Casimir bounds for a Heisenberg magnet on a graph of five sites and five bonds

Site i has spin sᵢ and spin vector Sᵢ (ħ = 1). Enclose the lowest eigenvalue E₀ of
  (a) H = 2S₁·S₂ + S₁·S₃ + S₂·S₃ + 2S₃·S₄ + 2S₄·S₅, with spin 1 on sites 1, 2 and 3; 3/2 on sites 4 and 5
  (b) H = S₁·S₂ + S₁·S₃ + S₂·S₃ + S₃·S₄ + S₄·S₅, with spin 2 on sites 1 and 2; 1 on sites 3, 4 and 5
  (c) H = 2S₁·S₂ + 3S₁·S₃ + 3S₂·S₃ + S₃·S₄ + 3S₄·S₅, with all spins 1

(a) Giving each term its own lowest eigenvalue, E₀ ≥ −41/2. Larger blocks can do better, and the addition of angular momenta solves some of them.

If the spins of two groups of sites add up to p ≥ q, the scalar product of their spin vectors is at least −q(p + 1). Allowing stars (a site with some of its neighbours), write H as the sum of the left sides in
  S₁·(S₂ + S₃) ≥ −1·3 = −3
  S₂·(S₁ + S₃) ≥ −3
  2S₄·(S₃ + S₅) ≥ −2·(3/2)·(7/2) = −21/2
The shared terms add up: 1 + 1 = 2 for S₁·S₂. So E₀ ≥ −33/2 = −16.5.

Over all pairs of a group with total spin S, Σ Sᵢ·Sⱼ = [S(S+1) − Σ sᵢ(sᵢ+1)]/2. Allowing fully connected groups, write H as the sum of the left sides in
  S₁·S₂ ≥ −1·2 = −2
  2S₄·(S₃ + S₅) ≥ −21/2
  S₁·S₂ + S₁·S₃ + S₂·S₃ ≥ (0 − 3·2)/2 = −3
Here 1 + 1 = 2 for S₁·S₂. So E₀ ≥ −31/2 = −15.5.

For an upper bound, take the state with
  S₃ + S₅ (spin 5/2) and S₄ coupled to spin 1 up, with scalar product −21/4 and ⟨S₃ᶻ⟩ = 7/10, ⟨S₄ᶻ⟩ = −3/4, ⟨S₅ᶻ⟩ = 21/20
  the singlet S₁·S₂ = −2
In a group of sites at its largest spin p, Sᵢ acts as sᵢ/p times the group's spin, and an inner bond gives sᵢsⱼ. The moments follow from a rule: if spins p and q are coupled to total spin S with Sᶻ = S, the first has the mean z component [S(S+1) + p(p+1) − q(q+1)]/(2S + 2). A bond between separate factors of the state gives ⟨Sᵢᶻ⟩⟨Sⱼᶻ⟩. This gives ⟨H⟩ = 2·(−2) + 2·(−21/10) + 2·(−63/20) = −29/2 = −14.5.

Hence −15.5 ≤ E₀ ≤ −14.5, a gap of 6.9% of the trial energy's depth below the spectrum's mean (at 0). Numerically (uncertified) E₀ ≈ −14.5000, so the lower bound has all of the slack.

(b) Term by term, E₀ ≥ −16.

Allowing stars, write H as the sum of the left sides in
  (1/2)S₄·S₅ ≥ −(1/2)·1·2 = −1
  (1/2)S₁·(S₂ + S₃) ≥ −(1/2)·2·4 = −4
  (1/2)S₂·(S₁ + S₃) ≥ −4
  (1/2)S₃·(S₁ + S₂ + S₄) ≥ −(1/2)·1·6 = −3
  (1/2)S₄·(S₃ + S₅) ≥ −(1/2)·1·3 = −3/2
Here 1/2 + 1/2 = 1 for S₄·S₅, S₁·S₂, S₁·S₃, S₂·S₃, S₃·S₄. So E₀ ≥ −27/2 = −13.5.

Allowing fully connected groups, write H as the sum of the left sides in
  S₄·(S₃ + S₅) ≥ −3
  S₁·S₂ + S₁·S₃ + S₂·S₃ ≥ (0 − 2·6 − 2)/2 = −7
So E₀ ≥ −10.

For an upper bound, take the state with
  S₃ + S₅ (spin 2) and S₄ coupled to spin 1 up, with scalar product −3 and ⟨S₃ᶻ⟩ = ⟨S₅ᶻ⟩ = 3/4, ⟨S₄ᶻ⟩ = −1/2
  the singlet S₁·S₂ = −6
This gives ⟨H⟩ = −6 − 3/2 − 3/2 = −9.

Hence −10 ≤ E₀ ≤ −9, a gap of 11% of the trial energy's depth below the spectrum's mean (at 0). Numerically E₀ ≈ −9.6458, so the upper bound has 65% of the slack.

(c) Term by term, E₀ ≥ −24.

Allowing stars, write H as the sum of the left sides in
  3S₄·S₅ ≥ −3·1·2 = −6
  S₁·(S₂ + S₃) ≥ −3
  S₂·(S₁ + S₃) ≥ −3
  S₃·(S₁ + S₂) ≥ −3
  S₃·(S₁ + S₂ + S₄) ≥ −1·4 = −4
Here 1 + 1 = 2 for S₁·S₂; 1 + 1 + 1 = 3 for S₁·S₃, S₂·S₃. So E₀ ≥ −19.

Allowing fully connected groups, write H as the sum of the left sides in
  3S₄·S₅ ≥ −6
  S₃·(S₁ + S₂ + S₄) ≥ −4
  2[S₁·S₂ + S₁·S₃ + S₂·S₃] ≥ 2(0 − 3·2)/2 = −6
Here 1 + 2 = 3 for S₁·S₃, S₂·S₃. So E₀ ≥ −16.

For an upper bound, take the state with
  S₁ + S₂ (spin 2) and S₃ coupled to spin 1 up, with scalar product −3 and ⟨S₁ᶻ⟩ = ⟨S₂ᶻ⟩ = 3/4, ⟨S₃ᶻ⟩ = −1/2
  the singlet S₄·S₅ = −2
This gives ⟨H⟩ = 2 + 3·(−3/2) + 3·(−3/2) + 3·(−2) = −13.

Hence −16 ≤ E₀ ≤ −13, a gap of 23% of the trial energy's depth below the spectrum's mean (at 0). Numerically E₀ ≈ −14.2336, so the lower bound has 59% of the slack.